Free energy of the four-level solid-on-solid model on the triangle-centred kagome lattice

The infinite triangle-centred kagome lattice has sites A to E in each cell (x,y). The bonds are A–B, A–C(−1,0), A–E(0,−1), B–C, B–C(−1,0), B–D, B–E, B–E(0,−1), C–D, C–E, C–E(1,−1), D–E and their translates, where a bare letter means cell 0. Each site has a height h = 0 to 3, with steps gᵢⱼ = |hᵢ − hⱼ|, and eᵢ is 1 at either wall (h = 0 or 3) and 0 between them. The Boltzmann weight has a factor (3/5)^gᵢⱼ for each bond and (1/3)^eᵢ for each site. Z sums these weights on a box of N sites with free boundaries. Bound p = lim (ln Z)/N, which is −βf per site.

Bounds are rounded outwards (lower ones down, upper ones up). Gaps and percentages come from the printed numbers.

Give the states 0, 1, 2, 3 independent probabilities (4/71, 51/71, 15/71, 1/71) on A and D; (7/419, 370/419, 41/419, 1/419) on B, C and E. By Gibbs–Bogoliubov, p is at least any state's entropy plus its mean log weight, here 0.5673 + 0.7032 ln(3/5) + 0.0396 ln(1/3), so p ≥ 0.1645.

Order the sites by y, then x, then letter, and write the weight as a product of one factor W per site, which depends on that site and on a few earlier ones, its shield. Summing over the last site turns its W into a number R(shield), and so on backwards, so each site multiplies Z by between min R and max R. Moving a positive factor from some sites in one W to their translates in another leaves p unchanged, and can make R more even. Each site is numbered 0, and its shield 1, 2, … is the first k of its list, but always includes those before the semicolon, with which it interacts.
A: C(−1,0), E(0,−1); E(1,−1), E(−1,0), E(2,−1)
B: A, C(−1,0), E(0,−1); E(1,−1), E(−1,0)
C: B, E(1,−1); E(2,−1), E(−1,0), E(3,−1)
D: C, B; E(−1,0), E(2,−1), E(−2,0)
E: D, C, B; E(−1,0), E(2,−1)
Shield states are listed up to reflecting the heights.

With nothing moved, only the sites that interact with site 0 matter.
A: W = (3/5)^(g₀₁ + g₀₂) · (1/3)^e₀, so R(00) = 0.3333 + 0.3600 + 0.1296 + 0.0156 = 0.8385, R(01) = R(10) = 0.200 + 0.600 + 0.216 + 0.026 = 1.042, R(02) = R(13) = 0.1200 + 2×0.3600 + 0.0432 = 0.8832, R(03) = 2×0.0720 + 2×0.2160 = 0.5760, R(11) = 0.120 + 1 + 0.360 + 0.043 = 1.523, R(12) = 2×0.072 + 2×0.600 = 1.344.
B: W = (3/5)^(g₀₁ + g₀₂ + g₀₃) · (1/3)^e₀. The 32 sums run from R(003) = 0.07200 + 0.12960 + 0.07776 + 0.01555 ≈ 0.2949 to R(111) = 0.072 + 1 + 0.216 + 0.016 = 1.304.
C: W = (3/5)^(g₀₁ + g₀₂) · (1/3)^e₀, so R(00) = 0.3333 + 0.3600 + 0.1296 + 0.0156 = 0.8385, R(01) = R(10) = 0.200 + 0.600 + 0.216 + 0.026 = 1.042, R(02) = R(13) = 0.1200 + 2×0.3600 + 0.0432 = 0.8832, R(03) = 2×0.0720 + 2×0.2160 = 0.5760, R(11) = 0.120 + 1 + 0.360 + 0.043 = 1.523, R(12) = 2×0.072 + 2×0.600 = 1.344.
D: W = (3/5)^(g₀₁ + g₀₂) · (1/3)^e₀, so R(00) = 0.3333 + 0.3600 + 0.1296 + 0.0156 = 0.8385, R(01) = R(10) = 0.200 + 0.600 + 0.216 + 0.026 = 1.042, R(02) = R(13) = 0.1200 + 2×0.3600 + 0.0432 = 0.8832, R(03) = 2×0.0720 + 2×0.2160 = 0.5760, R(11) = 0.120 + 1 + 0.360 + 0.043 = 1.523, R(12) = 2×0.072 + 2×0.600 = 1.344.
E: W = (3/5)^(g₀₁ + g₀₂ + g₀₃) · (1/3)^e₀. The 32 sums run from R(003) = 0.07200 + 0.12960 + 0.07776 + 0.01555 ≈ 0.2949 to R(111) = 0.072 + 1 + 0.216 + 0.016 = 1.304.
Hence, rounding outwards, 0.5760 × 0.2949 × 0.5760 × 0.5760 × 0.2949 ≤ e^(5p) ≤ 1.524 × 1.304 × 1.524 × 1.524 × 1.304, and −0.820 ≤ p ≤ 0.359.

At k = 2, move factors from 2 of A to 0 of E; 2 of B to 0 of C; 3 of B to 0 of E; 1 of C to 0 of B; 2 of C to 0 of E; 1 of D to 0 of C; 3 of E to 0 of B; 2 of E to 0 of C and 1 of E to 0 of D.
A: W = (3/5)^(g₀₁ + g₀₂) · (1/3)^e₀ · (3/2)^e₂, so R(00) = 1.258, R(01) = 1.042, R(02) = 0.8832, R(03) = 2×0.1080 + 2×0.3240 = 0.8640, R(10) = 0.300 + 0.900 + 0.324 + 0.039 = 1.563, R(11) = 1.523, R(12) = 1.344, R(13) = 1.325.
B: W = (3/5)^(g₀₁ + g₀₂ + g₀₃) · (1/3)^e₀ · (3/2)^(−2e₀ + e₂ + e₃). The 32 sums run from R(003) = 0.07200 + 0.29160 + 0.17496 + 0.01555 ≈ 0.5541 to R(111) = 0.032 + 1 + 0.216 + 0.007 = 1.255.
C: W = (3/5)^(g₀₁ + g₀₂) · (1/3)^e₀ · (2/3)^(3e₀ − e₁ − e₂), so R(00) = 0.222 + 0.810 + 0.292 + 0.010 = 1.334, R(01) = R(10) = 0.0889 + 0.9000 + 0.3240 + 0.0115 ≈ 1.324, R(02) = R(13) = 0.0533 + 2×0.5400 + 0.0192 ≈ 1.153, R(03) = 2×0.048 + 2×0.486 = 1.068, R(11) = 0.0356 + 1 + 0.3600 + 0.0128 ≈ 1.408, R(12) = 2×0.0213 + 2×0.6000 ≈ 1.243.
D: W = (3/5)^(g₀₁ + g₀₂) · (1/3)^e₀ · (3/2)^(−e₀ + e₁), so R(00) = 1.083, R(01) = 1.450, R(02) = 1.243, R(03) = 2×0.0720 + 2×0.3240 = 0.7920, R(10) = 0.9666, R(11) = 0.080 + 1 + 0.360 + 0.029 = 1.469, R(12) = 1.296, R(13) = 0.8288.
E: W = (3/5)^(g₀₁ + g₀₂ + g₀₃) · (1/3)^e₀ · (2/3)^(3e₀ − e₁ − e₂ − e₃). The 32 sums run from R(003) = 0.0720 + 0.4374 + 0.2624 + 0.0156 = 0.7874 to R(111) = 0.021 + 1 + 0.216 + 0.005 = 1.242.
Hence, rounding outwards, 0.8640 × 0.5541 × 1.068 × 0.7920 × 0.7873 ≤ e^(5p) ≤ 1.563 × 1.255 × 1.409 × 1.469 × 1.242, and −0.229 ≤ p ≤ 0.324.

Next, arbitrary moved factors are optimized for each side separately, the lower one by a local search. The upper bound is then the Markov entropy decomposition, which replaces the entropy per site by that of a site given its shield. Gaps are relative to Δ = p + 0.6955, the gain over uniformly random states, which is 0.921 at the midpoint of the best bounds.
k | shield states | p ≥ | p ≤ | gap/Δ | time
2 | 88 | 0.203 | 0.254 | 5.5% | 0.4 s
3 | 160 | 0.206 | 0.254 | 5.2% | 0.4 s
4 | 640 | 0.219 | 0.233 | 1.5% | 4 s
5 | 2,560 | 0.219 | 0.231 | 1.3% | 45 s

The Bethe approximation, 0.1970, lies 2.4% of Δ below the best lower bound. At k = 3, the upper bound is 0.359 with nothing moved, 0.306 with one-site factors and 0.254 with pairs, as with all factors.

The local distribution that attains the k = 5 upper bound has, uncertified, ⟨gᵢⱼ⟩ = 0.349 and ⟨eᵢ⟩ = 0.041, against 0.293 and 0.040 in the product state. With the weight (1/3)^(eᵢ) changed to w^(eᵢ), the bounds on p are these.
w | product state ≥ | k = 3 ≥ | k = 3 ≤
1/8 | 0.140 | 0.180 | 0.229
1/5 | 0.149 | 0.190 | 0.238
1/4 | 0.154 | 0.196 | 0.244
1/3 | 0.164 | 0.206 | 0.254
2/5 | 0.172 | 0.214 | 0.263
1/2 | 0.184 | 0.226 | 0.277
2/3 | 0.203 | 0.248 | 0.302